A particle on a graph of seven sites and eight bonds with four leads

A particle hops with amplitude −1 along the bonds 1–2, 1–3, 2–4, 3–4, 4–5, 4–6, 5–6, 6–7, and along semi-infinite chains: three at site 3 and one at site 5. The graph's sites have energies ε, and the chains' sites 0. Is the bottom of the spectrum, E₀, a bound state below the band edge −2?
  (a) ε = (0, 0, 0, 0, 0, 0, 0)
  (b) ε = (1, 1, 1, 1, 1, 0, 0)
  (c) ε = (0, 1, 0, 0, 0, 0, 0)
  (d) ε = (1, 3, 2, 0, 3, 0, 1)

Bounds are rounded outwards (lower ones down, upper ones up). Percentages come from the rounded numbers as printed.

(a) No hopping is positive, so for any positive ψ, H minus the ratios Hψ/ψ is a sum of squares. The least ratio is therefore a lower bound, even if ψ is not normalizable. Let ψ change by a factor x with each step out along a chain, where the ratio is then −x − 1/x. With x = 5/12 and ψ = (15, 16, 27, 29, 20, 20, 7), Hψ on the graph is
  −16 − 27 = −43, −15 − 29 = −44, −15 − 29 − 135/4 = −311/4, −16 − 27 − 20 − 20 = −83, −29 − 20 − 25/3 = −172/3, −29 − 20 − 7 = −56, −20
The least ratio is −311/108 there and −169/60 outside, so E₀ ≥ −311/108 ≥ −2.8797.

For an upper bound, take x = 2/5 and ψ = (4, 4, 7, 7, 5, 5, 2). A chain at site i has the amplitudes ψᵢx, ψᵢx², …, which add ψᵢ²x²/(1 − x²) to the squared norm and −2ψᵢ²x/(1 − x²) to the energy. Over the chains Σψᵢ² = 172, so ⟨H⟩ = [−2(16 + 28 + 28 + 49 + 35 + 35 + 25 + 10) − 172·(20/21)]/[184 + 172·(4/21)] = −3233/1138 ≤ −2.8409. As that is below −2, the particle binds.

Hence −2.8797 ≤ E₀ ≤ −2.8409, a gap of 4.6% of the trial state's binding energy (2.8409 − 2 = 0.8409). Numerically (uncertified) E₀ ≈ −2.8443, so the lower bound has 91% of the slack.

(b) With x = 3/5 and ψ = (13, 13, 29, 29, 22, 29, 13), Hψ is
  13 − 13 − 29 = −29, 13 − 13 − 29 = −29, 29 − 13 − 29 − 261/5 = −326/5, 29 − 13 − 29 − 22 − 29 = −64, 22 − 29 − 29 − 66/5 = −246/5, −29 − 22 − 13 = −64, −29
The least ratio is −326/145 there and −34/15 outside, so E₀ ≥ −34/15 ≥ −2.2667.

For an upper bound, take x = 3/5 and ψ = (3, 3, 7, 7, 5, 7, 3). Over the chains Σψᵢ² = 172, so ⟨H⟩ = [−2(9 + 21 + 21 + 49 + 35 + 49 + 35 + 21) + 9 + 9 + 49 + 49 + 25 − 172·(15/8)]/[199 + 172·(9/16)] = −378/169 ≤ −2.2366. As that is below −2, the particle binds.

Hence −2.2667 ≤ E₀ ≤ −2.2366, a gap of 13% of the trial state's binding energy (2.2366 − 2 = 0.2366). Numerically E₀ ≈ −2.2391, so the lower bound has 92% of the slack.

(c) With x = 5/12 and ψ = (14, 11, 27, 28, 20, 20, 8), Hψ is
  −11 − 27 = −38, 11 − 14 − 28 = −31, −14 − 28 − 135/4 = −303/4, −11 − 27 − 20 − 20 = −78, −28 − 20 − 25/3 = −169/3, −28 − 20 − 8 = −56, −20
The least ratio is −31/11 there and −169/60 outside, so E₀ ≥ −31/11 ≥ −2.8182.

For an upper bound, take x = 3/7 and ψ = (4, 3, 8, 8, 6, 6, 2). Over the chains Σψᵢ² = 228, so ⟨H⟩ = [−2(12 + 32 + 24 + 64 + 48 + 48 + 36 + 12) + 9 − 228·(21/20)]/[229 + 228·(9/40)] = −7824/2803 ≤ −2.7912. As that is below −2, the particle binds.

Hence −2.8182 ≤ E₀ ≤ −2.7912, a gap of 3.4% of the trial state's binding energy (2.7912 − 2 = 0.7912). Numerically E₀ ≈ −2.7931, so the lower bound has 93% of the slack.

(d) With x = 7/10 and ψ = (9, 8, 19, 29, 12, 23, 8), Hψ is
  9 − 8 − 19 = −18, 24 − 9 − 29 = −14, 38 − 9 − 29 − 399/10 = −399/10, −8 − 19 − 12 − 23 = −62, 36 − 29 − 23 − 42/5 = −122/5, −29 − 12 − 8 = −49, 8 − 23 = −15
The least ratio is −62/29 there and −149/70 outside, so E₀ ≥ −62/29 ≥ −2.1380.

For an upper bound, take x = 5/7 and ψ = (2, 2, 5, 8, 3, 6, 2). Over the chains Σψᵢ² = 84, so ⟨H⟩ = [−2(4 + 10 + 16 + 40 + 24 + 48 + 18 + 12) + 4 + 12 + 50 + 27 + 4 − 84·(35/12)]/[146 + 84·(25/24)] = −984/467 ≤ −2.1070. As that is below −2, the particle binds.

Hence −2.1380 ≤ E₀ ≤ −2.1070, a gap of 29% of the trial state's binding energy (2.107 − 2 = 0.107). Numerically E₀ ≈ −2.1099, so the lower bound has 91% of the slack.